Forces and potentials from energy bounds for ¹Σ⁺ and ³Σ⁺ in HeH₃³⁺ (line with spacings R, 3R/2 and R, R = 1.5 bohr)

Two electrons move in the continuum around fixed nuclei: H(1), He, H(2) and H(3) lie on a line in that order, with spacings R, 3R/2 and R, where R = 1.5. In atomic units Ĥ = h₁ + h₂ + 1/r₁₂, with h = −∇²/2 − 1/r_H(1) − 2/r_He − 1/r_H(2) − 1/r_H(3). Energies omit the nuclear repulsion, 1/1.5 + 2/1.5 + 2/2.25 + 1/3.75 + 2/3.75 + 1/5.25 ≈ 3.879. The point group is C∞v, of whose rotations about the z axis only multiples of 45° are used to sort the states. In each of the sectors ¹Σ⁺ (totally symmetric) and ³Σ⁺, the levels are E₀ ≤ E₁ ≤ …, with each multiplet counted once. What does an enclosure of E₀ prove about the exact state?

Bounds are rounded outwards (lower ones and ρ down, upper ones up), and the factor 2λ + 2c − s is rounded up. Relative widths come from the printed numbers.

Certified lower bounds on the levels of h include −3.389 (1σ), −2.243 (2σ), −1.879 (3σ) and −1.512 (4σ). Their sums bound the levels of Ĥ, as the repulsion is positive. Bazley's projection, 1/r₁₂ ≥ (Q r₁₂ Q)⁻¹ with Q spanned by the pairs of 26 orbitals, restores part of it:

sector | some low configurations without repulsion | Bazley's E₀ ≥ | Bazley's E₁ ≥
¹Σ⁺ | (1σ)² −6.778, 1σ 2σ −5.632, 1σ 3σ −5.268 | −5.758 | −5.206
³Σ⁺ | 1σ 2σ −5.632, 1σ 3σ −5.268, 1σ 4σ −4.901 | −5.239 | −4.759

A normalized ψ of K correlated Gaussians has λ = ⟨Ĥ⟩ and r = (Ĥ − λ)ψ. Even with half its kinetic energy, h is certified to stay above −6.2. So with T the electrons' kinetic energy and any s > 0, Ĥ + c ≥ (T + s)/2 for c = 12.4 + s/2. Given ρ ≤ E₁ and μ ≥ ⟨r|(Ĥ + c)⁻¹|r⟩, the weighted Temple inequality bounds λ − E₀ by ε = μ(ρ + c)/(ρ − λ). Where Bazley's bound on E₀ is closer, ε is the distance to that. The part χ of ψ orthogonal to the exact state lies above ρ and has ⟨χ|Ĥ − E₀|χ⟩ ≤ ε, so ‖χ‖² ≤ b = ε/(ρ − λ) and ⟨χ|T|χ⟩ ≤ τ = 2ε + (2λ + 2c − s)b. By hydrogen's inequality ⟨χ|1/r|χ⟩ ≤ ‖χ‖‖∇χ‖, its 1/r₁₂ is at most √(bτ), and its Σ1/r over both electrons twice that. For an operator A ≥ 0, √⟨A⟩ obeys the triangle inequality, so the exact mean lies between the two values (√⟨ψ|A|ψ⟩ ± √⟨χ|A|χ⟩)², once the larger is divided by 1 − b. Each step is rounded outwards, with μ covering the rounding of λ, and each ± has one more unit in its last digit for the rounding of the root before it.

¹Σ⁺ has ρ = −5.206, s = 2 and c = 13.4. Some smaller bases give:

K | λ | μ | ε | b | τ | √(T in ψ) ± √τ | exact T
32 | −5.6858 | 0.00281 | 0.0480 | 0.101 | 1.46 | 1.72 ± 1.22 | [0.2, 9.7]
64 | −5.68689 | 0.000449 | 0.00766 | 0.0160 | 0.231 | 1.721 ± 0.482 | [1.5, 5.0]
128 | −5.687050 | 4.19×10⁻⁵ | 0.000714 | 0.00149 | 0.0215 | 1.721 ± 0.148 | [2.4, 3.5]

At K = 256 (62 s), λ = −5.6870635 and μ = 4.19×10⁻⁶. Rounding up, ε = 0.0000714, b = 0.0000714/0.4810635 = 0.000149, τ = 2·0.0000714 + 13.43·0.000149 = 0.00215 and √(bτ) = 0.000566.

A | mean in ψ | its root ± √(bound in χ) | exact mean | relative width
T | 2.96083 | 1.7207 ± 0.0465 | [2.80, 3.13] | 11%
1/r₁₂ | 0.93359 | 0.9662 ± 0.0239 | [0.887, 0.981] | 10%
Σ1/r_H(1) | 1.41139 | 1.1880 ± 0.0338 | [1.33, 1.50] | 12%
Σ1/r_He | 3.34200 | 1.8281 ± 0.0338 | [3.21, 3.47] | 7.8%
Σ1/r_H(2) | 0.93521 | 0.9671 ± 0.0338 | [0.87, 1.01] | 15%
Σ1/r_H(3) | 0.55088 | 0.7422 ± 0.0338 | [0.50, 0.61] | 20%

³Σ⁺ has ρ = −4.759, s = 2 and c = 13.4. Some smaller bases give:

K | λ | μ | ε | b | τ | √(T in ψ) ± √τ | exact T
32 | −5.2294 | 0.00473 | 0.0096 | 0.0205 | 0.314 | 1.669 ± 0.562 | [1.2, 5.1]
64 | −5.2311 | 0.000668 | 0.0079 | 0.0168 | 0.257 | 1.670 ± 0.508 | [1.3, 4.9]
128 | −5.23135 | 7.17×10⁻⁵ | 0.00132 | 0.00280 | 0.0428 | 1.670 ± 0.208 | [2.1, 3.6]

At K = 256 (60 s), λ = −5.231383 and μ = 8.23×10⁻⁶. Rounding up, ε = 0.000151, b = 0.000151/0.472383 = 0.000320, τ = 2·0.000151 + 14.34·0.000320 = 0.00490 and √(bτ) = 0.00126.

A | mean in ψ | its root ± √(bound in χ) | exact mean | relative width
T | 2.78815 | 1.6698 ± 0.0701 | [2.55, 3.03] | 17%
1/r₁₂ | 0.37148 | 0.6095 ± 0.0356 | [0.329, 0.417] | 24%
Σ1/r_H(1) | 1.00040 | 1.0002 ± 0.0503 | [0.90, 1.11] | 21%
Σ1/r_He | 2.37114 | 1.5399 ± 0.0503 | [2.21, 2.53] | 13%
Σ1/r_H(2) | 1.54693 | 1.2438 ± 0.0503 | [1.42, 1.68] | 17%
Σ1/r_H(3) | 1.10141 | 1.0495 ± 0.0503 | [0.99, 1.21] | 20%

The total energy E is E₀ ∈ [λ − ε, λ] plus the centres' own [3.8793, 3.8794]. The virial theorem gives the force on a uniform stretch, −R dE/dR = E + ⟨T⟩:

state | E | E + ⟨T⟩ | dE/dR | the frame tends to
¹Σ⁺ | [−1.8079, −1.8076] | [0.9921, 1.3224] | [−0.89, −0.66] | expand
³Σ⁺ | [−1.3523, −1.3519] | [1.1977, 1.6781] | [−1.12, −0.79] | expand

The exact means are ordered (with overlapping ones in braces) as follows.
T: {³Σ⁺, ¹Σ⁺}
1/r₁₂: ³Σ⁺ < ¹Σ⁺
Σ1/r_H(1): ³Σ⁺ < ¹Σ⁺
Σ1/r_He: ³Σ⁺ < ¹Σ⁺
Σ1/r_H(2): ¹Σ⁺ < ³Σ⁺
Σ1/r_H(3): ¹Σ⁺ < ³Σ⁺